Slowest relaxation of a stirred mixture of 4 species

N particles react by
2A ⇌ 2B, k = 9 forward, 4 back
A + B ⇌ 2B, k = 9 forward, 6 back
A + C ⇌ A + D, k = 6 forward, 2 back
A + D ⇌ B + C, k = 3 forward, 6 back
2C ⇌ C + D, k = 9 forward, 3 back
C + D ⇌ 2D, k = 3 forward, 1 back
at rates k·nn′/N, or k·n(n − 1)/N for like reactants. Bound the master equation's least nonzero decay rate Δ, over all compositions, as N → ∞.

All bounds are rounded outwards (lower ones down, upper ones up). The percentage width comes from the printed bounds.

Write dp/dt = −Hp/N. Detailed balance holds at A:B:C:D = 2:3:1:3, so H is similar to a sum of positive terms hᵢⱼ, one for each pair of particles. It conserves n(C) + n(D). Two particles: H = [[18,0,−8], [0,9,−12], [−18,−9,20]] on AA,AB,BB; H = [[6,−2,0], [−6,5,−6], [0,−3,6]] on AC,AD,BC; H = [[18,−3,0], [−18,6,−2], [0,−3,2]] on CC,CD,DD; and H = 0 on any other pair. So a pair term has norm at most 33.612.

Upper bounds. The fractions obey a′ = −18a² − 9ab − 3ad + 14b² + 6bc, b′ = 18a² + 9ab + 3ad − 14b² − 6bc, c′ = −6ac + 5ad − 6bc − 9c² + d², d′ = 6ac − 5ad + 6bc + 9c² − d². Near an equilibrium, linear observables are eigenfunctions up to an error of order 1/√N, so each nonzero eigenvalue x of the linearized dynamics is at least Δ. Among the species present, its matrix is minus the Jacobian. For absent species it is instead minus the rate matrix of one such particle in that background, which counts as lost when a reaction leaves two of them. A search for equilibria with low x gave these examples. By composition A:B:C:D,
2:3:0:0 has [[99,−66,0,0], [−99,66,0,0], [0,0,30,−10], [0,0,−30,10]]/5, x²(x − 8)(x − 33) = 0, so Δ ≤ 8.
0:0:1:3 has [[9,−6,0,0], [−9,6,0,0], [0,0,18,−6], [0,0,−18,6]]/4, x²(4x − 15)(x − 6) = 0, so Δ ≤ 15/4.
2:3:6:18 has [[153,−102,−18,6], [−153,102,18,−6], [−54,36,138,−46], [54,−36,−138,46]]/29, x²(841x² − 12731x + 44760) = 0, so Δ ≤ 5.553.
2:3:1:3 has [[108,−72,−18,6], [−108,72,18,−6], [−9,6,48,−16], [9,−6,−48,16]]/9, x²(9x² − 244x + 1240) = 0, so Δ ≤ (122 − 14√19)/9 ≤ 6.776.
2:3:2:6 has [[117,−78,−18,6], [−117,78,18,−6], [−18,12,66,−22], [18,−12,−66,22]]/13, x²(169x² − 3679x + 16440) = 0, so Δ ≤ 6.281.

Lower bounds. H² sums products of pair terms that coincide (≥ 0), share one particle (T) or are disjoint (R ≥ 0). If T + tR ≥ κH for n particles and some fixed t, averaging over the n-subsets of N particles gives T + tR(n − 3)/(N − 3) ≥ κH(N − 2)/(n − 2). For large N the left side is at most H², so Δ ≥ κ/(n − 2). For n = 3, κ is the least generalized eigenvalue away from the zero mode. On the classes of connected states on which H acts:
AAA,AAB,ABB,BBB: H = [[54,0,−8,0], [0,36,−12,−24], [−54,−18,38,−36], [0,−18,−18,60]], T = [[1944,0,−432,288], [0,1098,−252,−960], [−2916,−378,1710,−2052], [972,−720,−1026,2724]], 8κ³ − 887κ² + 31347κ − 356940 = 0, κ = 26.73
AAC,AAD,ABC,ABD,BBC,BBD: H = [[30,−4,0,0,−8,0], [−12,28,−6,0,0,−8], [0,−6,21,−2,−12,0], [0,0,−6,14,−12,−12], [−18,0,−9,−3,32,0], [0,−18,0,−9,0,20]], T = [[528,−188,12,24,−192,32], [−564,434,−228,12,168,−80], [36,−228,306,−12,−288,72], [216,36,−36,108,−348,−60], [−432,126,−216,−87,552,36], [216,−180,162,−45,108,0]], κ = −6.299
ACC,ACD,ADD,BCC,BCD,BDD: H = [[30,−5,0,0,0,0], [−30,17,−6,−12,0,0], [0,−9,12,0,−6,0], [0,−3,0,30,−3,0], [0,0,−6,−18,12,−2], [0,0,0,0,−3,2]], T = [[576,−141,24,36,0,0], [−846,330,−114,−432,60,0], [216,−171,114,216,−78,12], [54,−108,36,504,−54,0], [0,90,−78,−324,90,−12], [0,0,18,0,−18,0]], 35κ⁵ − 1672κ⁴ + 23807κ³ − 83835κ² − 229788κ + 819072 = 0, κ = −2.970
CCC,CCD,CDD,DDD: H = [[54,−6,0,0], [−54,30,−8,0], [0,−24,14,−6], [0,0,−6,6]], T = [[2106,−360,42,0], [−3240,846,−192,30], [1134,−576,222,−72], [0,90,−72,42]], κ³ − 61κ² + 834κ − 2592 = 0, κ = 4.452
That proves nothing.
For n = 4, t = 1, κ is the least generalized eigenvalue away from the zero mode. On the classes of connected states on which H acts:
AAAA,AAAB,AABB,ABBB,BBBB: H = [[108,0,−8,0,0], [0,81,−12,−24,0], [−108,−27,74,−36,−48], [0,−54,−36,87,−72], [0,0,−18,−27,120]], T + R = [[9720,0,−1152,288,384], [0,6210,−936,−2688,2304], [−15552,−2106,6948,−3024,−4896], [3888,−6048,−3024,9582,−11088], [1944,1944,−1836,−4158,13296]], κ = 65.07
the 8 states connected to AAAC: κ = 8.541
the 9 states connected to AACC: κ = −3.021
the 8 states connected to ACCC: κ = −0.7408
CCCC,CCCD,CCDD,CDDD,DDDD: H = [[108,−9,0,0,0], [−108,72,−14,0,0], [0,−63,44,−15,0], [0,0,−30,24,−12], [0,0,0,−9,12]], T + R = [[10368,−1404,120,0,0], [−16848,5616,−1320,192,0], [6480,−5940,2496,−756,144], [0,1728,−1512,816,−336], [0,0,216,−252,192]], κ = 9.316
That proves nothing.

Lower bounds on Δ as n grows. Knabe's version uses only the n-particle gap ε and the pair term's norm, and the other columns are κ/(n − 2):
n | largest matrix | gap ε of H ≥ | Knabe (ε − 33.612)/(n − 2) | t = 0 | t = 1 | t = 100 | seconds
3 | 6 | 2.432 | none | fails (≈ −6.3) | fails (≈ −6.3) | fails (≈ −6.3) | 0.02
4 | 9 | 5.533 | none | fails (≈ −2.4) | fails (≈ −1.5) | 0.0877 | 0.04
5 | 12 | 8.905 | none | fails (≈ −0.70) | 0.479 | 1.47 | 0.05
7 | 20 | 15.96 | none | 1.00 | 1.65 | 2.16 | 0.08
10 | 36 | 26.84 | none | 2.03 | 2.32 | 2.63 | 0.1
15 | 72 | 45.24 | 0.894 | 2.56 | 2.81 | 2.98 | 0.3
25 | 182 | 82.4 | 2.12 | 3.00 | 3.19 | 3.27 | 2

So 3.27 ≤ Δ ≤ 15/4, a width of 13% of the upper bound. A worst state (uncertified) at n = 25, t = 100 has mean composition 2:2:24:72%, against 0:0:25:75% for the best equilibrium above.